A one-dimensional cluster A₃B₂ with contact forces

The real line holds three bosons A of mass 5 and two bosons B of mass 3. H = Σpᵢ²/2mᵢ + Σgᵢⱼδ(xᵢ − xⱼ) over ten pairs (ħ = 1), where g(AA) = −2, g(AB) = −4 and g(BB) = 1. Is A₃B₂ stable, and where is the bottom E of its spectrum?

Decimal bounds, including those on the margin of stability, are rounded outwards (lower ones down, upper ones up). Percentages come from the printed bounds.

A pair of reduced mass μ has the cusp exp(−κ|x|), with κ = −μg: κ(AA) = 2 × 5/2 = 5, κ(AB) = 4 × 15/8 = 15/2 and κ(BB) = −1 × 3/2 = −3/2. So A₂ is bound at −½ × 5 × 2 = −5 and AB is bound at −½ × 15/2 × 4 = −15.

Hall–Post: the internal kinetic energy is the sum of the pairs' relative ones with weights (mᵢ + mⱼ)/21, and each weight divides that pair's energy. Dropping the BB repulsion leaves E ≥ −3 × 5/(10/21) − 6 × 15/(8/21) = −1071/4 = −267.7500.

Barta: E is at least the least Hψ/ψ of any positive ψ. The product ψ of the ten cusps cancels every δ, and decays in each gap at the rate a = Σκ of the pairs spanning it. With vᵢ = −∂ᵢ ln ψ/mᵢ, the six orderings up to reflection have
ordering | a | v | Hψ/ψ = −Σ½mv² | probability, rounded to sum to 1
AAABB | 25, 40, 45, 21 | −5, −3, −1, 8, 7 | −125/2 − 45/2 − 5/2 − 96 − 147/2 = −257 | 0.1343
AABAB | 25, 40, 31, 21 | −5, −3, 3, 2, 7 | −125/2 − 45/2 − 27/2 − 10 − 147/2 = −182 | 0.1950
AABBA | 25, 40, 31, 25 | −5, −3, 3, 2, 5 | −125/2 − 45/2 − 27/2 − 6 − 125/2 = −167 | 0.1638
ABAAB | 25, 31, 31, 21 | −5, −2, 0, 2, 7 | −125/2 − 6 − 10 − 147/2 = −152 | 0.2516
ABABA | 25, 31, 31, 25 | −5, −2, 0, 2, 5 | −125/2 − 6 − 6 − 125/2 = −137 | 0.1056
BAAAB | 21, 31, 31, 21 | −7, −2, 0, 2, 7 | −147/2 − 10 − 10 − 147/2 = −167 | 0.1497
The least value, in AAABB, proves E ≥ −257. The probabilities go as 1/Πa, halved for ABABA and BAAAB with no separate mirror image, and averaging with their unrounded values gives E ≤ −175.0689.

The v need not be a gradient. Squaring ∂ᵢ + mᵢvᵢ proves E ≥ −max Σ½mv² whenever the separation speeds of two neighbours, before and after their exchange, add up to at least −2g: 4 for AA, 8 for AB and −2 for BB. The optimum rounds to this, with v reversed and negated in mirror images.
ordering | v | Σ½mv²
AAABB | −4.45, −2.45, −0.45, 6.62, 5.62 | 178.13195
AABAB | −4.97, −2.97, 1.84, 2.77, 6.81 | 177.6293
AABBA | −5.04, −3.04, 2.6, 1.6, 5.56 | 177.872
ABAAB | −5.49, −2.75, 0.44, 2.44, 7.12 | 178.1036
ABABA | −5.68, −2.36, 0, 2.36, 5.68 | 178.0208
BAAAB | −7.26, −2, 0, 2, 7.26 | 178.1228
In ABAAB, for instance, AB has 2.74 + 5.26 = 8 with BAAAB, BA has 3.19 + 4.81 = 8 with AABAB, AA has 2 × 2 = 4 and AB has 4.68 + 3.32 = 8 with ABABA. Hence E ≥ −178.13195.

For an upper bound, let the rate in a gap depend freely on the two groups that it separates: a = 25.8 for A–A₂B₂, 20.7 for B–A₃B, 39.5 for A₂–AB₂, 32.7 for AB–A₂B and 41.1 for B₂–A₃.
ordering | probability, rounded to sum to 1 | v | Σ½mv² | contacts Σga
AAABB | 0.1577 | −5.16, −2.74, −0.32, 6.8, 6.9 | 226.4 | −51.6 − 79 − 164.4 + 20.7 = −274.3
AABAB | 0.1983 | −5.16, −2.74, 34/15, 2.4, 6.9 | 178.9 | −51.6 − 158 − 130.8 − 82.8 = −423.2
AABBA | 0.1591 | −5.16, −2.74, 34/15, 2.3, 5.16 | 167.5 | −51.6 − 158 + 32.7 − 103.2 = −280.1
ABAAB | 0.2395 | −5.16, −2.3, 0, 2.4, 6.9 | 160.3 | −103.2 − 130.8 − 65.4 − 82.8 = −382.2
ABABA | 0.0961 | −5.16, −2.3, 0, 2.3, 5.16 | 149.0 | −103.2 − 130.8 − 130.8 − 103.2 = −468
BAAAB | 0.1493 | −6.9, −2.4, 0, 2.4, 6.9 | 171.6 | −82.8 − 65.4 − 65.4 − 82.8 = −296.4
The unrounded entries give E ≤ −176.3403, and sums of 3, 8 and 24 such functions, with identical particles told apart and then symmetrized, give −176.5906, −176.8488 and −177.0394 (6.9 s).

Against E ≤ −177.0394, relative gaps are 51% for Hall–Post, 45% for Barta and 0.53% for the unrounded v, whose bound is −177.9732 (20 ms). Dropping the BB repulsion lowers that to −186.528. Uncertified, the optimum's multipliers (and the trial state) give probability 0.227 (0.237) to ABAAB, 0.204 (0.205) to AABAB and 0.190 (0.171) to AAABB, the trial state's three likeliest orderings, while ⟨δ⟩ is 12.12 (12.27) for AA, 12.14 (12.03) for AB and 8.10 (8.28) for BB.

The same bound on the fragments gives thresholds of at least −97.8556 for B + A₃B, at least −86.3133 for A + A₂B₂, at least −61.0556 for AB + A₂B, at least −32.8150 for A₂ + AB₂ and −20 for B₂ + A₃. So A₃B₂ is stable, by at least 79.1838, or about 45% of |E|.